The best order of 5 unequal ions in a quartic well

5 classical particles move on the x axis: 2 of kind A (charge q = 1, trap energy 0.25x⁴), 2 of kind B (charge q = 2, trap energy 0.5x⁴) and 1 of kind C (charge q = 3, trap energy 0.75x⁴). A pair at distance r adds qq′/r. Find the order in the ground state, and enclose its energy E₀.

Bounds, including the cost of other orders, are rounded outwards (lower ones down, upper ones up), and the closest rival's energy down and its slack up. Percentages come from the printed bounds.

In a fixed order each pair energy is convex in x′ − x, so it lies above its tangent at trial positions, a constant force qq′/r². The particles then decouple. With G the net force on one from the others, minimizing qx⁴/4 − Gx gives E ≥ E_trial − Σ [qx⁴/4 − Gx + ¾(G⁴/q)^(1/3)] for that whole order. Take BBAAC at −1.559, −0.716, 0.008, 0.578, 1.393. For each later particle, a row gives the distance, the pair energy and the force on that particle.
B₁ | 0.843, 4.745, 5.6287 | 1.567, 1.2763, 0.8145 | 2.137, 0.9359, 0.4379 | 2.952, 2.0325, 0.6885
B₂ | 0.724, 2.7624, 3.8155 | 1.294, 1.5456, 1.1944 | 2.109, 2.845, 1.349
A₃ | 0.57, 1.7544, 3.0779 | 1.385, 2.1661, 1.5639
A₄ | 0.815, 3.681, 4.5165
particle | G | qx³ | slack
B₁ | −7.5696 | −7.5782 | 2.6×10⁻⁶
B₂ | −0.7302 | −0.7341 | 2.5×10⁻⁶
A₃ | −0.0118 | 5×10⁻⁷ | 0.0021
A₄ | 0.1937 | 0.1931 | 1.8×10⁻⁷
C₅ | 8.1179 | 8.1091 | 2.2×10⁻⁶
The rows' pair energies sum to 8.9897 + 7.153 + 3.9205 + 3.681, and the trap adds 5.9369. The minimum for BBAAC is therefore in [29.6789, 29.6811].

trial for BBAAC | lower | upper | gap/E₀
equal spacing 0.7 from −1.5, matched to the equilibrium | 20.8 | 30.2 | 32%
equilibrium rounded to 0.1 | 28.80 | 29.73 | 3.1%
equilibrium rounded to 0.01 | 29.645 | 29.682 | 0.12%
equilibrium rounded to 0.001 | 29.6789 | 29.6811 | 0.0074%

The closest rival, ACABB, taken at −1.76, −0.95, −0.07, 0.69, 1.54, has the unbalanced forces 0.0123, 0.0721, −0.0097, −0.1667, 0.1548, so it can't go below its energy less its slack, 29.7100 − 0.0073 = 29.7027. Certifying all 16 orders (up to reflection) at their equilibria, in interval arithmetic, took 0.03 s.
rank | order | spacings | E, at least
1 | BBAAC | 0.84, 0.72, 0.57, 0.82 | 29.68103
2 | ACABB | 0.81, 0.88, 0.76, 0.86 | 29.7092
3 | ABBAC | 0.68, 0.89, 0.75, 0.83 | 29.7226
4 | ABABC | 0.68, 0.71, 0.75, 1.02 | 29.7380
5 | BABAC | 0.68, 0.71, 0.74, 0.83 | 29.7644
6 | BAABC | 0.67, 0.55, 0.73, 1.01 | 29.811
7 | ABBCA | 0.69, 0.91, 1.09, 0.82 | 29.823
8 | ACBAB | 0.81, 1.07, 0.73, 0.69 | 29.847
9 | AABBC | 0.53, 0.68, 0.94, 1.03 | 29.908
10 | ABACB | 0.69, 0.73, 0.89, 0.99 | 29.916
11 | BAACB | 0.68, 0.56, 0.87, 0.99 | 29.972
12 | ABCAB | 0.69, 1.05, 0.87, 0.70 | 30.089
13 | BACAB | 0.69, 0.86, 0.86, 0.69 | 30.092
14 | ABCBA | 0.70, 1.06, 1.06, 0.70 | 30.093
15 | AACBB | 0.54, 0.81, 1.10, 0.87 | 30.099
16 | AABCB | 0.53, 0.69, 1.10, 1.00 | 30.116
The first equilibrium's energy is at most 29.68104. So 29.68103 ≤ E₀ ≤ 29.68104, and the ground state is BBAAC. Any inequivalent order costs at least 0.028 more, about 0.094% of E₀.